Kerr modes with hopping on a triangle

The a are boson annihilation operators, with no limit on the numbers n = a†a. Enclose the lowest eigenvalue E₀ of
  (a) H = −4a₁†a₁ − 4a₂†a₂ − 4a₃†a₃ + 3a₁†²a₁² + 3a₂†²a₂² + 3a₃†²a₃² − (4a₂†a₁ + 4a₃†a₁ + 4a₁² + 4a₃†a₂ + 4a₂² + 4a₃² + h.c.)
  (b) H = a₁†²a₁² + a₂†²a₂² + a₃†²a₃² − (4a₂†a₁ + 4a₃†a₁ + 2a₁² + 4a₃†a₂ + 2a₂² + 2a₃² + h.c.)
  (c) H = −4a₁†a₁ − 4a₂†a₂ − 4a₃†a₃ + 3a₁†²a₁² + 3a₂†²a₂² + 3a₃†²a₃² − (6a₂†a₁ + 6a₃†a₁ + 8a₁² + 6a₃†a₂ + 8a₂² + 8a₃² + h.c.)
  (d) H = a₁†²a₁² + a₂†²a₂² + a₃†²a₃² − (4a₂†a₁ + 4a₃†a₁ + 8a₁² + 4a₃†a₂ + 8a₂² + 8a₃² + h.c.)

Bounds are rounded outwards (lower ones down, upper ones up). Percentages come from the rounded numbers as printed.

(a) With |A|² = A†A, put each term that changes the n's into a square:
  4|a₁ − a₂|² = 4a₁†a₁ + 4a₂†a₂ − (4a₂†a₁ + h.c.)
  4|a₁ − a₃|² = 4a₁†a₁ + 4a₃†a₃ − (4a₃†a₁ + h.c.)
  4|a₂ − a₃|² = 4a₂†a₂ + 4a₃†a₃ − (4a₃†a₂ + h.c.)
  (2/7)|−7 + 2a₁²|² = 14 + (8/7)a₁†²a₁² − (4a₁² + h.c.)
  (2/7)|−7 + 2a₂²|² = 14 + (8/7)a₂†²a₂² − (4a₂² + h.c.)
  (2/7)|−7 + 2a₃²|² = 14 + (8/7)a₃†²a₃² − (4a₃² + h.c.)
Since a†²a² = n(n − 1), what is left is −42 and a function of each whole number n:
  (13/7)n₁(n₁ − 1) − 12n₁ ≥ −180/7, at n₁ = 4
  (13/7)n₂(n₂ − 1) − 12n₂ ≥ −180/7, at n₂ = 4
  (13/7)n₃(n₃ − 1) − 12n₃ ≥ −180/7, at n₃ = 4
The squares are nonnegative, so adding all this gives E₀ ≥ −834/7 ≥ −119.1429.

For an upper bound, take coherent states with α = (1.8, 1.8, 1.8), which replace each a and a† by its α. Then ⟨H⟩ = −4·3.24 − 4·3.24 − 4·3.24 + 3·10.4976 + 3·10.4976 + 3·10.4976 − 8·3.24 − 8·3.24 − 8·3.24 − 8·3.24 − 8·3.24 − 8·3.24 = −99.9216.

Hence −119.1429 ≤ E₀ ≤ −99.9216, a gap of 19% of the trial energy's depth below the vacuum (at 0).

(b) Take
  4|a₁ − a₂|² = 4a₁†a₁ + 4a₂†a₂ − (4a₂†a₁ + h.c.)
  4|a₁ − a₃|² = 4a₁†a₁ + 4a₃†a₃ − (4a₃†a₁ + h.c.)
  4|a₂ − a₃|² = 4a₂†a₂ + 4a₃†a₃ − (4a₃†a₂ + h.c.)
  (1/3)|−6 + a₁²|² = 12 + (1/3)a₁†²a₁² − (2a₁² + h.c.)
  (1/3)|−6 + a₂²|² = 12 + (1/3)a₂†²a₂² − (2a₂² + h.c.)
  (1/3)|−6 + a₃²|² = 12 + (1/3)a₃†²a₃² − (2a₃² + h.c.)
What is left is −36 and
  (2/3)n₁(n₁ − 1) − 8n₁ ≥ −28, at n₁ = 6
  (2/3)n₂(n₂ − 1) − 8n₂ ≥ −28, at n₂ = 6
  (2/3)n₃(n₃ − 1) − 8n₃ ≥ −28, at n₃ = 6
So E₀ ≥ −120.

For an upper bound, take coherent states with α = (2.5, 2.5, 2.5). Then ⟨H⟩ = 39.0625 + 39.0625 + 39.0625 − 8·6.25 − 8·6.25 − 4·6.25 − 8·6.25 − 4·6.25 − 4·6.25 = −107.8125.

Hence −120 ≤ E₀ ≤ −107.8125, a gap of 11% of the trial energy's depth below the vacuum (at 0).

(c) Take
  6|a₁ − a₂|² = 6a₁†a₁ + 6a₂†a₂ − (6a₂†a₁ + h.c.)
  6|a₁ − a₃|² = 6a₁†a₁ + 6a₃†a₃ − (6a₃†a₁ + h.c.)
  6|a₂ − a₃|² = 6a₂†a₂ + 6a₃†a₃ − (6a₃†a₂ + h.c.)
  (8/5)|−5 + a₁²|² = 40 + (8/5)a₁†²a₁² − (8a₁² + h.c.)
  (8/5)|−5 + a₂²|² = 40 + (8/5)a₂†²a₂² − (8a₂² + h.c.)
  (8/5)|−5 + a₃²|² = 40 + (8/5)a₃†²a₃² − (8a₃² + h.c.)
What is left is −120 and
  (7/5)n₁(n₁ − 1) − 16n₁ ≥ −54, at n₁ = 6
  (7/5)n₂(n₂ − 1) − 16n₂ ≥ −54, at n₂ = 6
  (7/5)n₃(n₃ − 1) − 16n₃ ≥ −54, at n₃ = 6
So E₀ ≥ −282.

For an upper bound, take coherent states with α = (2.4, 2.4, 2.4). Then ⟨H⟩ = −4·5.76 − 4·5.76 − 4·5.76 + 3·33.1776 + 3·33.1776 + 3·33.1776 − 12·5.76 − 12·5.76 − 16·5.76 − 12·5.76 − 16·5.76 − 16·5.76 = −254.3616.

Hence −282 ≤ E₀ ≤ −254.3616, a gap of 11% of the trial energy's depth below the vacuum (at 0).

(d) Take
  4|a₁ − a₂|² = 4a₁†a₁ + 4a₂†a₂ − (4a₂†a₁ + h.c.)
  4|a₁ − a₃|² = 4a₁†a₁ + 4a₃†a₃ − (4a₃†a₁ + h.c.)
  4|a₂ − a₃|² = 4a₂†a₂ + 4a₃†a₃ − (4a₃†a₂ + h.c.)
  (2/3)|−12 + a₁²|² = 96 + (2/3)a₁†²a₁² − (8a₁² + h.c.)
  (2/3)|−12 + a₂²|² = 96 + (2/3)a₂†²a₂² − (8a₂² + h.c.)
  (2/3)|−12 + a₃²|² = 96 + (2/3)a₃†²a₃² − (8a₃² + h.c.)
What is left is −288 and
  (1/3)n₁(n₁ − 1) − 8n₁ ≥ −52, at n₁ = 12
  (1/3)n₂(n₂ − 1) − 8n₂ ≥ −52, at n₂ = 12
  (1/3)n₃(n₃ − 1) − 8n₃ ≥ −52, at n₃ = 12
So E₀ ≥ −444.

For an upper bound, take coherent states with α = (3.5, 3.5, 3.5). Then ⟨H⟩ = 150.0625 + 150.0625 + 150.0625 − 8·12.25 − 8·12.25 − 16·12.25 − 8·12.25 − 16·12.25 − 16·12.25 = −431.8125.

Hence −444 ≤ E₀ ≤ −431.8125, a gap of 2.8% of the trial energy's depth below the vacuum (at 0).